Exactly solvable pieces for the spin-1 Heisenberg model on the J₁–J₂ honeycomb lattice, J = (1, 1)

Spins 1 sit on the infinite J₁–J₂ honeycomb lattice. Its 2D cell has two sites (A1, A2), and A2(−1,0) is A2 shifted by (−1,0) cells. Each cell's nine bonds form two symmetry classes:
class 1, J₁ = 1: A1–A2, A1–A2(−1,0), A1–A2(0,−1) (first neighbours, making a connected net)
class 2, J₂ = 1: A1–A1(1,0), A1–A1(0,1), A1–A1(1,−1), A2–A2(1,0), A2–A2(0,1), A2–A2(1,−1) (second neighbours, making separate nets)
H = Σ J Sᵢ·Sⱼ counts each bond once, with ħ = 1. Bound the ground-state energy per site, e.

Decimal bounds are rounded outwards (lower ones down, upper ones up). Gaps and percentages come from the printed numbers.

Let cₖ be the mean of ⟨S·S⟩ over class k. The classes have 3/2 and 3 bonds per site, so e = (3/2)c₁ + 3c₂. An operator inequality on a small piece, averaged over its symmetry copies, constrains c₁ and c₂ in any state. Minimizing e under such constraints gives a lower bound. A piece's sites are numbered as listed, and a sum of spins shares its letter with its quantum number.

Single bonds allow −2 ≤ c₁, c₂ ≤ 1, so e ≥ −9, with the optimum c = (−2, −2).

Stars.
(a) On the nine-arm star {A1, A2, A1(1,0), A1(−1,0), A1(0,1), A1(0,−1), A2(−1,0), A2(0,−1), A1(1,−1), A1(−1,1)}, K = S₂+…+S₁₀ and T = S₁+K give S₁·K = (1/2)T(T+1) − (1/2)K(K+1) − 1, with minimum −10 at (K, T) = (9, 8) (next −9 at (8, 7), then −8 at (7, 6)). Its bonds 1–2, 1–7, 1–8 (class 1) and 1–3, 1–4, 1–5, 1–6, 1–9, 1–10 (class 2) give 3c₁ + 6c₂ ≥ −10, which the last optimum's −18 violates.
By (a), e = (1/2)(3c₁ + 6c₂) ≥ −5, now at c = (−1, −7/6).

Simplices.
(b) On the triangle {A1, A1(1,0), A1(1,−1)}, T = S₁+S₂+S₃ gives S₁·S₂ + S₁·S₃ + S₂·S₃ = (1/2)T(T+1) − 3, with minimum −3 at T = 0 (next −2 at 1, then 0 at 2). Its three bonds of class 2 give 3c₂ ≥ −3, which the last optimum's −7/2 violates.
(c) On the tetrahedron {A1, A2, A1(1,0), A1(0,1)}, T = S₁+S₂+S₃+S₄ gives S₁·S₂ + S₁·S₃ + S₁·S₄ + S₂·S₃ + S₂·S₄ + S₃·S₄ = (1/2)T(T+1) − 4, with minimum −4 at T = 0 (next −3 at 1, then −1 at 2). Its bonds 1–2, 2–3, 2–4 (class 1) and 1–3, 1–4, 3–4 (class 2) give 3c₁ + 3c₂ ≥ −4, which the last optimum's −13/2 violates.
By (b) and (c), e = (1/2)(3c₂) + (1/2)(3c₁ + 3c₂) ≥ −3/2 − 2 = −7/2, now at c = (−1/3, −1).

Complete multipartite pieces gain nothing, as c = (−1/3, −1) still satisfies all 3 inequalities kept for these pieces, which aren't listed here.

Pieces with weighted inner bonds.
(d) On the 6-site piece {A1, A2, A1(1,0), A1(0,1), A2(−1,0), A2(0,−1)}, K = S₁+S₂, L = S₃+S₄, M = S₅+S₆, N = L+M and T = K+N give 3K·N + 3S₅·S₆ + 3S₃·S₄ + 4S₁·S₂ = (3/2)T(T+1) − (3/2)N(N+1) + (3/2)M(M+1) + (3/2)L(L+1) + (1/2)K(K+1) − 20, with minimum −20 at (K, L, M, N, T) = (0, 0, 0, 0, 0), (2, 1, 1, 2, 0), (2, 1, 2, 3, 1) and (2, 2, 2, 4, 2) (next −19 at (1, 0, 1, 1, 0) and (1, 1, 1, 2, 1)), up to swapping like groups of sites. Its five class-1 and six class-2 bonds, counted with their weights, give 16c₁ + 18c₂ ≥ −20, which the last optimum's −70/3 violates.
(e) On the three-triangle windmill {A1, A1(1,0), A1(0,1), A1(−1,0), A1(−1,1), A1(0,−1), A1(1,−1)}, K = S₂+S₃, L = S₄+S₅, M = S₆+S₇, N = K+L+M and T = S₁+N give 2S₁·N + S₆·S₇ + S₄·S₅ + S₂·S₃ = T(T+1) − N(N+1) + (1/2)M(M+1) + (1/2)L(L+1) + (1/2)K(K+1) − 8, with minimum −11 at (K, L, M, N, T) = (1, 1, 1, 3, 2), (1, 1, 2, 4, 3), (1, 2, 2, 5, 4) and (2, 2, 2, 6, 5) (next −10), up to swapping like groups of sites. Its nine bonds of class 2, counted with their weights, give 15c₂ ≥ −11, which the last optimum's −15 violates.
By (d) and (e), e = (3/32)(16c₁ + 18c₂) + (7/80)(15c₂) ≥ −15/8 − 77/80 = −227/80, now at c = (−17/40, −11/15).

Trial states give upper bounds.
Point the spins in a plane, with A1 at 0°, A2 at 45°, and turn them by 150° and 240° per cell along the two axes. Then c₁ = (1/3)cos 45° + (1/3)cos 105° + (1/3)cos 165° and c₂ = (1/3)cos 90° + (1/3)cos 120° + (1/3)cos 150°, so e ≤ −1.6248.
Put A2 down and A1 up, reversing with each step along the second axis. Then 2 of 3 and 4 of 6 bonds are antiparallel, so c = (−1/3, −1/3) and e ≤ −3/2 = −1.5.
On each antiparallel bond, with i up and j down, now apply exp(−2iθ SˣᵢSʸⱼ), and write s = sin θ, u = cos θ. These gates commute, and a partner of spin S shortens a site's mean spin by u^(2S). Summing 2S over a site's partners gives m = 12. With g = uᵐ⁻¹, a gated bond's ⟨S·S⟩ is multiplied by gᵢgⱼ + s(gᵢ + gⱼ), and any other's by u^(2S) for each partner that its ends don't share:
  c₁ = (1/3)u⁸ − (2/3)u²² − (4/3)su¹¹
  c₂ = (1/3)u¹² − (2/3)u²² − (4/3)su¹¹
At s = 0.11, c ≈ (−0.4028, −0.4104) and e ≤ −1.8354.
Or isolate the octahedron {A1, A2(1,−1), A2, A1(1,−1), A1(1,0), A2(0,−1)}, repeated by (1,1) and (1,−2). Rotation-averaged ground states make all other bonds vanish. On {A1, A2(1,−1), A2, A1(1,−1), A1(1,0), A2(0,−1)}, K = S₁+S₂, L = S₃+S₄, M = S₅+S₆ and T = K+L+M give K·L + K·M + L·M = (1/2)T(T+1) − (1/2)M(M+1) − (1/2)L(L+1) − (1/2)K(K+1), with minimum −9 at (K, L, M, T) = (2, 2, 2, 0). So e ≤ (−9)/6 = −3/2 = −1.5.

Each row keeps the pieces above it, except in the last column. Gaps run from the exact fractions above to the −1.8354 of the gated state, relative to its magnitude.
pieces added | inequalities kept for these pieces (the strongest for each left side) | e ≥ | gap | e ≥ from these and single bonds
single bonds | 4 | −9.0000 | 390% | −9.0000
stars | 7 | −5.0000 | 172% | −5.0000
simplices | 3 | −3.5000 | 91% | −3.5000
complete multipartite pieces | 3 | −3.5000 | 91% | −6.0000
pieces with weighted inner bonds | 81 | −2.8375 | 55% | −2.8375
The last column also rests on:
  2c₁ + 4c₂ ≥ −8, from equal weights on the complete bipartite graph of 2 + 3 sites {A1, A1(1,0), A2, A1(0,1), A1(1,−1)}
  for complete multipartite pieces, e = (3/4)(2c₁ + 4c₂) ≥ −6
Of the inequalities kept in all rows together, 88 aren't printed above, as no bound in the table needs them.

So −2.8375 ≤ e ≤ −1.8354. The gated state leaves slack 6.1680 in (d) and 4.8440 in (e). Multiplied by 3/32 and 7/80, that is 58% and 42% of the gap of 1.0021. With e ≤ −1.8354, single bonds and the lettered inequalities force −1.284 ≤ c₁ ≤ 0.244; −0.734 ≤ c₂ ≤ 0.031.

Varying J₂ alone also uses:
  6c₁ + 3c₂ ≥ −6, from weights 2 (1–2, 1–3, 1–4) and 1 (2–3, 2–4, 3–4) on the tetrahedron {A1, A2, A2(−1,0), A2(0,−1)}
  9c₁ + 3c₂ ≥ −9, from weights 3 (1–2, 1–3, 1–4) and 1 (2–3, 2–4, 3–4) on the tetrahedron {A1, A2, A2(−1,0), A2(0,−1)}
The bound is then a broken line:
J₂ | optimal c | e ≥
0 to 1/6 | (−4/3, 1) | −2 + 3J₂
1/6 to 1/4 | (−1, 0) | −3/2
1/4 to 9/16 | (−4/5, −2/5) | −6/5 − (6/5)J₂
9/16 to 2 | (−17/40, −11/15) | −51/80 − (11/5)J₂